Effective mass along ∇x from the ground state's density, in a simple cubic lattice with space group P2₁3

In the infinite continuum, H = −∇² + (∇²√ρ)/√ρ has ground state √ρ, where

ρ = 1 + 0.1 C₁ − 0.06 C₂
C₁ = sin(x + y) + sin(x − y) + cyclic
C₂ = cos(2x + y) − cos(2x − y) + cyclic

For small k along ∇x the lowest band is φ|k|². Bound φ = m/m*, which is also a mean-field condensate's superfluid fraction at this density. “+ cyclic” adds the two images, under x → y → z → x, of all the terms before it in its sum.

Bounds are rounded outwards (lower ones down, upper ones up). Percentages come from the printed numbers.

For periodic u, the state √ρ exp(iκ(x + u)) has energy κ²J, where J = ⟨ρ|∇(x + u)|²⟩ is a mean over the cell. The best u is exact to order κ², so φ = min J. Subdividing the cell proves 0.43 ≤ ρ ≤ 1.57, so φ ≥ 0.43. By Cauchy–Schwarz, any conserved current also gives a lower bound. A uniform one gives φ ≥ 1/⟨1/ρ⟩ ≥ 0.95, and straight streamlines (Leggett) the mean of each line's harmonic mean, φ ≥ 0.97. At fixed x, ρ averages to 1, so no u(x) improves on φ ≤ 1.

Any u has a residual r = ∇·ρ∇(x + u), and correcting it would lower J by exactly ⟨r (−∇·ρ∇)⁻¹ r⟩. Replacing ρ there by its extremes puts the minimum between J − R/0.43 and J − R/1.57, where R = ⟨r (−∇²)⁻¹ r⟩. These 30 waves are needed, with −∇²f = tf:

wave | t | mean square
f₁ = cos x cos y | 2 | 1/4
f₂ = sin x sin z | 2 | 1/4
f₃ = cos 2x sin y | 5 | 1/4
f₄ = cos x sin 2z | 5 | 1/4
f₅ = cos z | 1 | 1/2
f₆ = cos y sin z | 2 | 1/4
f₇ = cos x sin y sin z | 3 | 1/8
f₈ = sin 2x | 4 | 1/2
f₉ = cos 2x cos z | 5 | 1/4
f₁₀ = sin x sin 2y | 5 | 1/4
f₁₁ = cos 2x cos y sin z | 6 | 1/8
f₁₂ = cos x sin 2y cos z | 6 | 1/8
f₁₃ = sin x sin y sin 2z | 6 | 1/8
f₁₄ = sin 2x cos 2y | 8 | 1/4
f₁₅ = sin 2x cos 2z | 8 | 1/4
f₁₆ = cos 2x cos 2y cos z | 9 | 1/8
f₁₇ = sin 2x cos y sin 2z | 9 | 1/8
f₁₈ = sin x sin 2y cos 2z | 9 | 1/8
f₁₉ = cos 3z | 9 | 1/2
f₂₀ = cos 3x sin y sin z | 11 | 1/8
f₂₁ = cos x sin 3y sin z | 11 | 1/8
f₂₂ = cos x sin y sin 3z | 11 | 1/8
f₂₃ = sin 3x sin 2y | 13 | 1/4
f₂₄ = cos 2x cos 3z | 13 | 1/4
f₂₅ = sin 3x sin y sin 2z | 14 | 1/8
f₂₆ = cos 2x cos 3y sin z | 14 | 1/8
f₂₇ = cos x sin 2y cos 3z | 14 | 1/8
f₂₈ = sin 4x | 16 | 1/2
f₂₉ = sin 4x cos 2y | 20 | 1/4
f₃₀ = sin 2x cos 4z | 20 | 1/4

∇x·∇C₁ = 2 f₁ − 2 f₂ and ∇x·∇C₂ = −4 f₃ − 2 f₄. So u = 0 has r = 0.2 f₁ − 0.2 f₂ + 0.24 f₃ + 0.12 f₄ and R = 0.2²×(1/4)/2 + 0.2²×(1/4)/2 + 0.24²×(1/4)/5 + 0.12²×(1/4)/5 ≈ 0.01360, giving 0.968 ≤ φ ≤ 0.992, which gains nothing from below. Next vary u in f₁, f₂, f₃ and f₄.

−∇·(C₁∇f₁) = f₆ + f₈ + 3 f₁₁ + 3 f₁₂ + 2 f₁₄
−∇·(C₂∇f₁) = −(1/2) f₁₀ − 3 f₁₇ − 4 f₂₁ − (5/2) f₂₃
−∇·(C₁∇f₂) = f₆ + f₈ − 3 f₁₁ + 3 f₁₃ − 2 f₁₅
−∇·(C₂∇f₂) = (1/2) f₅ + (1/2) f₉ − f₁₀ + 3 f₁₈ + (3/2) f₁₉ + 4 f₂₀ − (5/2) f₂₄
−∇·(C₁∇f₃) = 3 f₇ + 4 f₉ − 2 f₁₀ − 6 f₁₆ + 7 f₂₀ + 4 f₂₃
−∇·(C₂∇f₃) = −3 f₁₁ + 3 f₁₃ − 7 f₂₅ + 7 f₂₆ − 4 f₂₈ + 5 f₂₉
−∇·(C₁∇f₄) = f₅ + 3 f₇ + 2 f₉ + 6 f₁₇ − 3 f₁₉ + 7 f₂₂ − 4 f₂₄
−∇·(C₂∇f₄) = −f₈ − 3 f₁₂ − 3 f₁₃ − 7 f₂₅ + 7 f₂₇ + 5 f₃₀

With coefficients c₁, c₂, c₃ and c₄, J = 1 − 0.1 c₁ + 0.1 c₂ − 0.12 c₃ − 0.06 c₄ + 0.5 c₁² + 0.5 c₂² + 1.25 c₃² + 1.25 c₄². Near its minimum, u = 0.1 f₁ − 0.1 f₂ + 0.05 f₃ + 0.02 f₄ has J ≈ 0.986425 and
r = −0.01 f₃ + 0.02 f₄ − 0.005 f₅ − 0.021 f₇ − 0.0012 f₈ − 0.027 f₉ + 0.013 f₁₀ − 0.069 f₁₁ − 0.0336 f₁₂ + 0.0354 f₁₃ − 0.02 f₁₄ − 0.02 f₁₅ + 0.03 f₁₆ − 0.03 f₁₇ − 0.018 f₁₈ − 0.003 f₁₉ − 0.059 f₂₀ − 0.024 f₂₁ − 0.014 f₂₂ − 0.035 f₂₃ + 0.023 f₂₄ − 0.0294 f₂₅ + 0.021 f₂₆ + 0.0084 f₂₇ − 0.012 f₂₈ + 0.015 f₂₉ + 0.006 f₃₀.
Then R ≈ 0.000407 (its largest parts being 24% from f₁₁, 9.7% from f₂₀ and 9.0% from f₉), so 0.98547 ≤ φ ≤ 0.98617. The best u has the symmetry of ∇x·∇ρ, and all such waves up to a cutoff give:

symmetrized waves in u | J ≤ | φ ≥ | φ ≤ | width/(1 − φ) | time
14 with t ≤ 5 | 0.98632 | 0.98560 | 0.98613 | 3.8% | 1 ms
31 with t ≤ 9 | 0.98612 | 0.98584 | 0.98604 | 1.4% | 1 ms
76 with t ≤ 17 | 0.985994 | 0.985968 | 0.985987 | 0.14% | 6 ms
173 with t ≤ 29 | 0.9859818 | 0.9859800 | 0.9859813 | 0.0093% | 8 ms
388 with t ≤ 51 | 0.98598088 | 0.98598082 | 0.98598086 | 0.00029% | 38 ms

So 1.01421847 ≤ m*/m ≤ 1.01421852. Second order in ρ − 1 gives 1 − 0.01360, which is provably too high, by about 3.0% of 1 − φ.

Changing the modulation gives:

ρ | second order | certified φ
1 + 0.05 C₁ − 0.03 C₂ | 0.9966 | [0.9965, 0.9966]
1 − 0.06 C₂ | 0.9964 | [0.9963, 0.9964]
1 + 0.1 C₁ | 0.9900 | [0.9898, 0.9899]